Sharing out the kinetic energy in H₈⁷⁺ as a piece of the square lattice

Nuclei 1–8, each of charge 1, are fixed in the xy plane at (0,0), (0,1), (1,1), (2,1), (2,2), (3,2), (4,2) and (4,3), in units of 0.6. An electron in ℝ³, at distances r₁, …, r₈ from them, has H = −½Δ − 1/r₁ − … − 1/r₈ in atomic units. How well do fragments of fewer than 8 nuclei bound its ground energy E from below?

Bounds are rounded outwards (lower ones down, upper ones up). Gaps, and the percentages of them closed, come from the printed bounds.

The point group C₂h makes the sites within {1,8}, {2,7}, {3,6} and {4,5} equivalent. The distances are
site | to 1 | to 2 | to 3 | to 4 | to 5 | to 6 | to 7 | to 8
1 | 0 | 0.6 | 0.849 | 1.34 | 1.70 | 2.16 | 2.68 | 3
2 | 0.6 | 0 | 0.6 | 1.2 | 1.34 | 1.90 | 2.47 | 2.68
3 | 0.849 | 0.6 | 0 | 0.6 | 0.849 | 1.34 | 1.90 | 2.16
4 | 1.34 | 1.2 | 0.6 | 0 | 0.6 | 0.849 | 1.34 | 1.70

If H is an average of Hamiltonians with charges on fewer sites, E is at least the average of their ground energies, since H's ground state is a trial state for each of these fragments. If each fragment's weight is shared among its images under C₂h, it's enough to match the total charges 2 on {1,8}, 2 on {2,7}, 2 on {3,6} and 2 on {4,5}. Single atoms do best with charge 8 each and the weights 1/4, 1/4, 1/4 and 1/4, which gives E ≥ −32. For more sites, a search with linear programs picks weights, and charges in steps of 0.5. Beyond pairs it skips some sets of sites, favouring the most spread out. Pairs are certified in spheroidal coordinates, larger fragments by Birman–Schwinger.

With nearest-neighbour pairs:
−½Δ − 4/r₁ − 4/r₂ (sites 0.6 apart) ≥ −16.22, weight 1/2
−½Δ − 4/r₃ − 4/r₄ (sites 0.6 apart) ≥ −16.22, weight 1/2
The charges add up: (1/2)(4) = 2 on {1,8}; (1/2)(4) = 2 on {2,7}; (1/2)(4) = 2 on {3,6}; (1/2)(4) = 2 on {4,5}. So E ≥ −(1/2)(16.22) − (1/2)(16.22) ≥ −16.22.

With all pairs:
−½Δ − 4/r₁ − 4/r₅ (sites 1.70 apart) ≥ −10.47, weight 1/2
−½Δ − 4/r₂ − 4/r₆ (sites 1.90 apart) ≥ −10.17, weight 1/2
The charges add up: (1/2)(4) = 2 on {1,8}; (1/2)(4) = 2 on {2,7}; (1/2)(4) = 2 on {3,6}; (1/2)(4) = 2 on {4,5}. So E ≥ −(1/2)(10.47) − (1/2)(10.17) ≥ −10.32.

With triples:
−½Δ − 2/r₁ − 2.5/r₃ − 3/r₆ (sites 0.849, 2.16, 1.34 apart) ≥ −7.94, weight 77/940
−½Δ − 2.5/r₁ − 3/r₃ − 3.5/r₆ ≥ −10.32, weight 19/235
−½Δ − 3/r₁ − 2.5/r₅ − 2.5/r₇ (sites 1.70, 2.68, 1.2 apart) ≥ −7.29, weight 128/235
−½Δ − 3/r₂ − 2.5/r₄ − 3/r₇ (sites 1.2, 2.47, 1.34 apart) ≥ −8.38, weight 5/47
−½Δ − 2.5/r₃ − 2/r₄ − 3/r₆ (sites 0.6, 1.34, 0.849 apart) ≥ −9.86, weight 35/188
The charges add up: (77/940)(2) + (19/235)(2.5) + (128/235)(3) = 2 on {1,8}; (128/235)(2.5) + (5/47)(6) = 2 on {2,7}; (77/940)(5.5) + (19/235)(6.5) + (35/188)(5.5) = 2 on {3,6}; (128/235)(2.5) + (5/47)(2.5) + (35/188)(2) = 2 on {4,5}. So E ≥ −(77/940)(7.94) − (19/235)(10.32) − (128/235)(7.29) − (5/47)(8.38) − (35/188)(9.86) ≥ −8.19.

With quadruples:
−½Δ − 1.5/r₁ − 2.5/r₃ − 2.5/r₆ − 1.5/r₈ (sites 0.849, 2.16, 3, 1.34, 2.16, 0.849 apart) ≥ −7.75, weight 9/28
−½Δ − 2.5/r₁ − 1.5/r₄ − 1.5/r₅ − 2.5/r₈ (sites 1.34, 1.70, 3, 0.6, 1.70, 1.34 apart) ≥ −6.88, weight 29/140
−½Δ − 2.5/r₂ − 1.5/r₄ − 1.5/r₅ − 2.5/r₇ (sites 1.2, 1.34, 2.47, 0.6, 1.34, 1.2 apart) ≥ −7.62, weight 23/70
−½Δ − 2.5/r₂ − 1.5/r₄ − 2/r₅ − 2.5/r₇ ≥ −8.56, weight 1/14
−½Δ − 2.5/r₃ − 2/r₄ − 3/r₆ (sites 0.6, 1.34, 0.849 apart) ≥ −9.86, weight 1/14
The charges add up: (9/28)(3) + (29/140)(5) = 2 on {1,8}; (23/70)(5) + (1/14)(5) = 2 on {2,7}; (9/28)(5) + (1/14)(5.5) = 2 on {3,6}; (29/140)(3) + (23/70)(3) + (1/14)(3.5) + (1/14)(2) = 2 on {4,5}. So E ≥ −(9/28)(7.75) − (29/140)(6.88) − (23/70)(7.62) − (1/14)(8.56) − (1/14)(9.86) ≥ −7.74.

All 8 nuclei together, with 11 Sturmian shells each, give −7.3391 ≤ E ≤ −7.3305 in 2.2 s. Gaps are measured from −7.3305.
fragments | site sets tried | lower | gap/(−E) | previous gap closed | added time
atoms | 4 | −32 | 337% | – | –
nearest-neighbour pairs | 4 | −16.22 | 121% | 64% | 70 ms
all pairs | 16 | −10.32 | 41% | 66% | 0.7 s
triples | 15 | −8.19 | 12% | 71% | 35 s
quadruples | 13 | −7.74 | 5.6% | 52% | 33 s

By weight, the chosen pairs are 1.80 apart, against 1.39 over all 28 pairs. Searching again without one pair and its equivalents takes −10.32 to −10.59 for {1,5} and −10.47 for {2,6}. The pair bound lets each fragment choose its own state, with these uncertified moments:
state | ⟨−½Δ⟩ | ⟨1/r⟩ at 1,8 | ⟨1/r⟩ at 2,7 | ⟨1/r⟩ at 3,6 | ⟨1/r⟩ at 4,5
{1,5}, charges 4, 4 | 7.55 | 2.25 | – | – | 2.25
{2,6}, charges 4, 4 | 7.72 | – | 2.24 | 2.24 | –
all 8 | 2.1 | 0.738 | 0.905 | 1.42 | 1.67
On average they pay 7.64 of kinetic energy for 18.0 of attraction, where the real state pays 2.1 for 9.4.

The nuclei repel by at least 26.41, so the −16.22 from nearest-neighbour pairs, unlike the atoms' bound, puts this geometry above −0.5, the energy of hydrogen and 7 distant bare nuclei.